Effective mass along ∇y from the ground state's density, in an orthorhombic lattice with space group Pcc2

In the infinite continuum, H = −∇² + (∇²√ρ)/√ρ has ground state √ρ, where

ρ = 1 + 0.1 C₁ − 0.25 C₂ − 0.5 C₃ − 0.25 C₄
C₁ = cos x
C₂ = cos y
C₃ = sin x sin y cos z
C₄ = sin 2x sin y sin z

The coordinates are the phases of the reciprocal basis vectors, in which ∇² = ∂x² + 1.5∂y² + 2∂z². For small k along ∇y the lowest band is φ|k|². Bound φ = m/m*, which is also a mean-field condensate's superfluid fraction at this density.

Bounds are rounded outwards (lower ones down, upper ones up). Percentages come from the printed numbers.

For periodic u, the state √ρ exp(iκ(y + u)) has energy κ²J, where J = ⟨ρ|∇(y + u)|²⟩ is a mean over the cell. The best u is exact to order κ², so φ = min J/1.5. Subdividing the cell proves 0.4 ≤ ρ ≤ 1.6, so φ ≥ 0.4. By Cauchy–Schwarz, any conserved current also gives a lower bound. A uniform one gives φ ≥ 1/⟨1/ρ⟩ ≥ 0.91, and straight streamlines (Leggett) the mean of each line's harmonic mean, φ ≥ 0.92. At fixed y, ρ averages to 1 − 0.25 cos y, so the best u(y) gives the harmonic mean of that, φ ≤ 0.969.

Any u has a residual r = ∇·ρ∇(y + u), and correcting it would lower J by exactly ⟨r (−∇·ρ∇)⁻¹ r⟩. Replacing ρ there by its extremes puts the minimum between J − R/0.4 and J − R/1.6, where R = ⟨r (−∇²)⁻¹ r⟩. These 19 waves are needed, with −∇²f = tf:

wave | t | mean square
f₁ = sin y | 1.5 | 1/2
f₂ = sin x cos y cos z | 4.5 | 1/8
f₃ = sin 2x cos y sin z | 7.5 | 1/8
f₄ = cos x sin y | 2.5 | 1/4
f₅ = sin x cos z | 3 | 1/4
f₆ = sin x cos y sin z | 4.5 | 1/8
f₇ = sin 2x sin z | 6 | 1/4
f₈ = sin 2y | 6 | 1/2
f₉ = sin 2x cos y cos z | 7.5 | 1/8
f₁₀ = sin x cos 2y cos z | 9 | 1/8
f₁₁ = cos 2x sin 2y | 10 | 1/4
f₁₂ = sin 2x cos 2y sin z | 12 | 1/8
f₁₃ = sin 3x cos y sin z | 12.5 | 1/8
f₁₄ = sin 2y cos 2z | 14 | 1/4
f₁₅ = cos x sin 2y sin 2z | 15 | 1/8
f₁₆ = cos 2x sin 2y cos 2z | 18 | 1/8
f₁₇ = cos 4x sin 2y | 22 | 1/4
f₁₈ = cos 3x sin 2y sin 2z | 23 | 1/8
f₁₉ = cos 4x sin 2y cos 2z | 30 | 1/8

∇y·∇C₁ = 0, ∇y·∇C₂ = −1.5 f₁, ∇y·∇C₃ = 1.5 f₂ and ∇y·∇C₄ = 1.5 f₃. So u = 0 has r = 0.375 f₁ − 0.75 f₂ − 0.375 f₃ and R = 0.375²×(1/2)/1.5 + 0.75²×(1/8)/4.5 + 0.375²×(1/8)/7.5 ≈ 0.06484, giving 0.891 ≤ φ ≤ 0.973, which gains nothing from below. Next vary u in f₁, f₂ and f₃.

−∇·(C₁∇f₁) = (3/2) f₄
−∇·(C₂∇f₁) = (3/2) f₈
−∇·(C₃∇f₁) = −(3/2) f₁₀
−∇·(C₄∇f₁) = −(3/2) f₁₂
−∇·(C₁∇f₂) = (11/4) f₉
−∇·(C₂∇f₂) = (3/2) f₅ + 3 f₁₀
−∇·(C₃∇f₂) = (3/8) f₈ − (5/8) f₁₁ + (7/8) f₁₄ − (9/8) f₁₆
−∇·(C₄∇f₂) = (3/4) f₁₅ − (5/4) f₁₈
−∇·(C₁∇f₃) = (11/4) f₆ + (19/4) f₁₃
−∇·(C₂∇f₃) = 3 f₇ + (9/2) f₁₂
−∇·(C₃∇f₃) = (9/8) f₁₅ − (13/8) f₁₈
−∇·(C₄∇f₃) = (3/8) f₈ − (7/8) f₁₄ − (11/8) f₁₇ + (15/8) f₁₉

With coefficients c₁, c₂ and c₃, J = 1.5 − 0.375 c₁ + 0.1875 c₂ + 0.09375 c₃ + 0.75 c₁² + 0.5625 c₂² + 0.9375 c₃². Near its minimum, u = 0.25 f₁ − 0.17 f₂ − 0.05 f₃ has J ≈ 1.43516 and
r = 0.015 f₂ − 0.0375 f₄ − 0.06375 f₅ + 0.01375 f₆ − 0.0375 f₇ + 0.0571875 f₈ + 0.04675 f₉ − 0.315 f₁₀ + 0.053125 f₁₁ − 0.15 f₁₂ + 0.02375 f₁₃ − 0.0634375 f₁₄ − 0.06 f₁₅ + 0.095625 f₁₆ + 0.0171875 f₁₇ + 0.09375 f₁₈ − 0.0234375 f₁₉.
Then R ≈ 0.002766 (its largest parts being 50% from f₁₀, 12% from f₅ and 9.9% from f₈), so 0.9521 ≤ φ ≤ 0.9557. The best u has the symmetry of ∇y·∇ρ, and all such waves up to a cutoff give:

symmetrized waves in u | J/1.5 ≤ | φ ≥ | φ ≤ | width/(1 − φ) | time
13 with t ≤ 7.5 | 0.9562 | 0.9529 | 0.9554 | 5.5% | 0.7 ms
30 with t ≤ 13.5 | 0.95501 | 0.95446 | 0.95488 | 0.93% | 0.7 ms
66 with t ≤ 23 | 0.954800 | 0.954737 | 0.954784 | 0.10% | 1 ms
147 with t ≤ 39 | 0.9547734 | 0.9547670 | 0.9547718 | 0.011% | 2 ms
326 with t ≤ 66 | 0.95477055 | 0.95477029 | 0.95477049 | 0.00044% | 4 ms

So 1.04737212 ≤ m*/m ≤ 1.04737235. Second order in ρ − 1 gives 1 − 0.06484/1.5, which is provably too high, by about 4.4% of 1 − φ. Along ∇x, φ lies in [0.9831, 0.9832], so that direction is lighter. Along ∇z, φ lies in [0.9831, 0.9832], so that direction is lighter.

Changing the modulation gives:

ρ | second order | certified φ
1 + 0.05 C₁ − 0.125 C₂ − 0.25 C₃ − 0.125 C₄ | 0.9892 | [0.9890, 0.9891]
1 − 0.25 C₂ − 0.5 C₃ − 0.25 C₄ | 0.9568 | [0.9549, 0.9550]
1 + 0.1 C₁ − 0.5 C₃ − 0.25 C₄ | 0.9880 | [0.9877, 0.9878]
1 + 0.1 C₁ − 0.25 C₂ − 0.25 C₄ | 0.9672 | [0.9664, 0.9665]
1 + 0.1 C₁ − 0.25 C₂ − 0.5 C₃ | 0.9583 | [0.9565, 0.9566]